Weighted cluster bounds for the Hubbard model of poly(butadiynylene o-phenylene)

An infinite chain of C10H4 units is modelled by one π orbital on each of the sites A, B, C, D, E, F, G, L, M, O (carbon). Each cell's bonds, with the far end's cell offset in brackets, are of seven types:
  α: A–B, C–D, with t = 3
  β: E–F, with t = 2.4
  γ: E–O, F–G, with t = 2.4
  δ: G–L, M–O, with t = 2.4
  ζ: L–M, with t = 2.4
  θ: B–C, with t = 2.2
  ι: D–E, F–A(1), with t = 2.2
Coordination numbers are 2 for A, B, C, D, G, L, M and O, and 3 for E and F.

  H = −Σ_bonds t T_ij + Σ_sites (U/2) q_i²,

with T_ij = Σ_σ (c†_iσ c_jσ + h.c.) and q_i = n_i − 1. Here U = 6. Energies are in eV. There are n = 19/20 electrons per site, or 19/2 per cell (the neutral chain has 10 per cell, so it is doped), and e is the ground-state energy per site. How well do clusters of 2 to 7 sites, and stars, bound e from below?

Bounds are rounded outwards (lower ones down, upper ones up), and levels are rounded down unless marked “about”. Unless stated otherwise, gaps and percentages come from the printed numbers.

Single bonds. Sharing each site's terms equally among its bonds writes H − μ Σ q_i, with μ = −5, as a sum of two-site operators h.
  α, 2 per cell (1 = A, 2 = B): h = −3 T_12 + 1.5(q_1² + q_2²) + 2.5(q_1 + q_2). Its lowest level, with two electrons, is 1.5 − 1.5√17 ≥ −4.6847.
  β, 1 per cell (1 = E, 2 = F): h = −2.4 T_12 + (q_1² + q_2²) + (5/3)(q_1 + q_2). Its lowest level, with two electrons, is 1 − 0.2√601 ≥ −3.9031.
  γ, 2 per cell (1 = E, 2 = O): h = −2.4 T_12 + q_1² + 1.5 q_2² + (5/3) q_1 + 2.5 q_2. Its lowest level, with two electrons, is −3.7520.
  δ, 2 per cell (1 = G, 2 = L): h = −2.4 T_12 + 1.5(q_1² + q_2²) + 2.5(q_1 + q_2). Its lowest level, with two electrons, is 1.5 − 0.3√281 ≥ −3.5290.
  ζ, 1 per cell (1 = L, 2 = M): the same h as δ.
  θ, 1 per cell (1 = B, 2 = C): h = −2.2 T_12 + 1.5(q_1² + q_2²) + 2.5(q_1 + q_2). Its lowest level, with one electron, is −3.2.
  ι, 2 per cell (1 = D, 2 = E): h = −2.2 T_12 + 1.5 q_1² + q_2² + 2.5 q_1 + (5/3) q_2. Its lowest level, with two electrons, is −3.3675.
A cell has ⟨Σ q_i⟩ = −0.5, so e ≥ [2 × (−4.6847) − 3.9031 + 2 × (−3.752) + 2 × (−3.529) − 3.529 − 3.2 + 2 × (−3.3675) + 5 × 0.5]/10 ≥ −3.8799.

Stars. Give each site its own terms, with μ = −0.5, and half of each of its bonds. Its neighbours then enter through a single orbital 2, with hopping ½√(Σt²).
  A and D: Σt² = 3² + 2.2², so h = −√3.46 T_12 + 3 q_1² + 0.5 q_1, with lowest level −2.5255 at N = 2.
  B and C: Σt² = 3² + 2.2², so h = −√3.46 T_12 + 3 q_1² + 0.5 q_1, with lowest level −2.5255 at N = 2.
  E and F: Σt² = 2 × 2.4² + 2.2², so h = −√4.09 T_12 + 3 q_1² + 0.5 q_1, with lowest level −2.8280 at N = 2.
  G and O: Σt² = 2 × 2.4², so h = −√2.88 T_12 + 3 q_1² + 0.5 q_1, with lowest level −2.2252 at N = 2.
  L and M: Σt² = 2 × 2.4², so h = −√2.88 T_12 + 3 q_1² + 0.5 q_1, with lowest level −2.2252 at N = 2.
So e ≥ [2 × (−2.5255) + 2 × (−2.5255) + 2 × (−2.8280) + 2 × (−2.2252) + 2 × (−2.2252) + 0.5 × 0.5]/10 ≥ −2.4409.

Upper bounds come from trial states. Uncorrelated sites, filled at random so as to minimize just the on-site terms, have energy 0.15. A Hartree–Fock state (local spins up to 0.08, hardly any net spin) gives e ≤ −1.8121. Matrix-product states of bond dimension 16, 40 and 100 give e ≤ −2.0058, −2.0405 and −2.0475. A gap is the distance from a lower bound to −2.0475, relative to the energy 0.15 + 2.0475 = 2.1975 gained over the uncorrelated sites.

Anderson's clusters. Averaging a ground state over the lattice's symmetries keeps its energy and gives equivalent terms equal means. The equivalent sites are A ~ D, B ~ C, E ~ F, G ~ O and L ~ M. So if a cluster operator h has the same total coefficient, for each type of term, as one cell of H − μ Σ q_i, then 10e + 0.5μ = ⟨h⟩, which is at least the lowest level λ of h over all sectors of particle number and Sᶻ. Each bound has its own best μ, and a cluster's means refer to a mixture of the lowest states of h with the right density. Several clusters (I, II, …) may share h, and then their λ add. In equal sharing, each of them counts once for every symmetric copy that it has per cell. The table gives the lower bound on e when each total is shared equally, and when the shares are optimized. Sites are named by position, so B1 is site B of cell 1.
row | sites | shape | bonds | largest sector | equal weights | optimized | gap | seconds
(a) | A0 B0 C0; E0 M0 O0; D0 E0 F0; G0 L0 M0 | path; path; path; path | 1α 1θ; 1γ 1δ; 1β 1ι; 1δ 1ζ | 9 | −2.9402 | −2.7487 | 32% | 0.4
(b) | A0 B0 C0; G0 L0 M0; D0 E0 O0; E0 F0 G0 | path; path; path; path | 1α 1θ; 1δ 1ζ; 1γ 1ι; 1β 1γ | 9 | −2.9547 | −2.7739 | 33% | 0.5
(c) | D0 E0 F0 O0; B0 C0 D0 E0; E0 L0 M0 O0 | star; path; path | 1β 1γ 1ι; 1α 1θ 1ι; 1γ 1δ 1ζ | 36 | −2.5268 | −2.3545 | 14% | 0.7
(d) | C0 D0 E0 F0 O0; E0 G0 L0 M0 O0; A0 B0 C0 D0 E0 | tree; path; path | 1α 1β 1γ 1ι; 1γ 2δ 1ζ; 2α 1θ 1ι | 100 | −2.4157 | −2.2502 | 9.2% | 2
(e) | C0 D0 E0 F0 M0 O0; E0 F0 G0 L0 M0 O0; A0 B0 C0 D0 E0 O0 | tree; 6-ring; path | 1α 1β 1γ 1δ 1ι; 1β 2γ 2δ 1ζ; 2α 1γ 1θ 1ι | 400 | −2.4194 | −2.2177 | 7.7% | 3
(f) | C0 D0 E0 F0 M0 O0; E0 F0 G0 L0 M0 O0; F0 A1 B1 C1 D1 E1 | tree; 6-ring; path | 1α 1β 1γ 1δ 1ι; 1β 2γ 2δ 1ζ; 2α 1θ 2ι | 400 | −2.4282 | −2.2082 | 7.3% | 3
(g) | C0 D0 E0 F0 L0 M0 O0; A0 B0 C0 D0 E0 M0 O0 | tree; path | 1α 1β 1γ 1δ 1ζ 1ι; 2α 1γ 1δ 1θ 1ι | 1225 | −2.3363 | −2.1893 | 6.5% | 5
(h) | C0 D0 E0 F0 L0 M0 O0; A0 B0 C0 D0 E0 F0 O0 | tree; tree | 1α 1β 1γ 1δ 1ζ 1ι; 2α 1β 1γ 1θ 1ι | 1225 | −2.3438 | −2.1837 | 6.2% | 7
With equal weights (e) and (f) each lose to some smaller cluster. Optimized, (d) with 5 sites beats every equal-weight row.

Number the sites as listed, from 1. Row (a) has bonds α 12, θ 23 in I, γ 13, δ 23 in II, β 23, ι 12 in III and δ 12, ζ 23 in IV. In its certificate, at μ = −0.92, h is the sum over rows of the coefficient times the average of the operators.
operators | equal share | mean at equal shares (uncertified) | optimized coefficient, rounded
T_ij on δ bonds, total −4.8:
  II: T_23 | 1/2 | 0.72 | −3.22
  IV: T_12 | 1/2 | 1.29 | −1.58
q_i² on A and D, total 6:
  I: q_1² | 1/2 | 0.38 | 3.45
  III: q_1² | 1/2 | 0.35 | 2.55
q_i² on B and C, total 6:
  I: q_2² | 1/2 | 0.39 | 6.06
  I: q_3² | 1/2 | 0.05 | −0.06
q_i² on E and F, total 6:
  II: q_1² | 1/3 | 0.37 | 1.58
  III: q_2² | 1/3 | 0.39 | 4.6
  III: q_3² | 1/3 | 0.13 | −0.18
q_i² on G and O, total 6:
  II: q_3² | 1/2 | 0.39 | 6.19
  IV: q_1² | 1/2 | 0.35 | −0.19
q_i² on L and M, total 6:
  II: q_2² | 1/3 | 0.11 | 0.45
  IV: q_2² | 1/3 | 0.40 | 4.25
  IV: q_3² | 1/3 | 0.40 | 1.3
q_i on A and D, total 1.84:
  I: q_1 | 1/2 | 0.00 | 1.39
  III: q_1 | 1/2 | −0.04 | 0.45
q_i on B and C, total 1.84:
  I: q_2 | 1/2 | 0.00 | 1.99
  I: q_3 | 1/2 | 0.00 | −0.15
q_i on E and F, total 1.84:
  II: q_1 | 1/3 | 0.03 | 0.83
  III: q_2 | 1/3 | 0.03 | 1.12
  III: q_3 | 1/3 | 0.01 | −0.11
q_i on G and O, total 1.84:
  II: q_3 | 1/2 | −0.03 | 1.98
  IV: q_1 | 1/2 | −0.25 | −0.14
q_i on L and M, total 1.84:
  II: q_2 | 1/3 | 0.005 | 0.16
  IV: q_2 | 1/3 | −0.08 | 1.18
  IV: q_3 | 1/3 | −0.26 | 0.5
The terms that leave no choice add −6 T_12 − 2.2 T_23 on I; −4.8 T_13 on II; −2.4 T_23 − 4.4 T_12 on III; −2.4 T_23 on IV.
With 0, 1, 2, … electrons the lowest levels are about 6.22, −3.23, −8.897, −8.897, −8.903, −0.21, 12.68 on I; 5.25, −3.21, −8.251, −8.254, −7.50, −0.43, 11.19 on II; 5.51, −2.18, −7.112, −7.119, −7.119, −0.93, 8.43 on III; 3.82, −1.14, −3.676, −3.678, −3.681, −0.004, 6.90 on IV. The proved minima give e ≥ [−8.9033 − 8.2537 − 7.1189 − 3.6814 + 0.92 × 0.5]/10 ≥ −2.7498. A separate certificate, not shown, has less rounded coefficients, and its own minima over all particle numbers give −2.7487. Equal weights let ⟨T_12⟩ in IV exceed ⟨T_23⟩ in II by 0.57, and the optimum brings both to about 1.08.

Reweighting (a) gains 0.1915, or 21% of its gap at equal weights. By the unrounded bounds of separate runs, reweighting only q_i² gives 78% of that gain, only T_ij gives 11% and only q_i gives 8%. Reweighting all but q_i² gives 15%, all but T_ij gives 91% and all but q_i gives 88%.

The gap 0.7012 of (a) splits among the terms of H by the difference of their uncertified means:
term | coefficient per site | mean in the bound | in the best trial state | part of the gap
T_ij on α bonds | −0.6 | 1.7581 | 1.4971 | 0.1566
T_ij on γ bonds | −0.48 | 1.5683 | 1.1142 | 0.2180
T_ij on δ bonds | −0.48 | 1.0755 | 1.2743 | −0.0954
T_ij on ζ bonds | −0.24 | 1.4731 | 1.1189 | 0.0850
T_ij on θ bonds | −0.22 | 0.6614 | 0.8040 | −0.0314
T_ij on ι bonds | −0.44 | 1.6437 | 0.7969 | 0.3726
q_i² on G and O | 0.6 | 0.3590 | 0.3298 | −0.0175
q_i² on L and M | 0.6 | 0.3141 | 0.3322 | 0.0109
Four smaller terms, not listed, make up 0.0023. These approximate parts add up to 0.7011.

Result: −2.1837 ≤ e ≤ −2.0475 eV, a gap of 6.2%. The lower bound comes from row (h), by a separate certificate that is not shown. The best mean-field energy found, −1.8121, is too high by 0.2354 to 0.3716.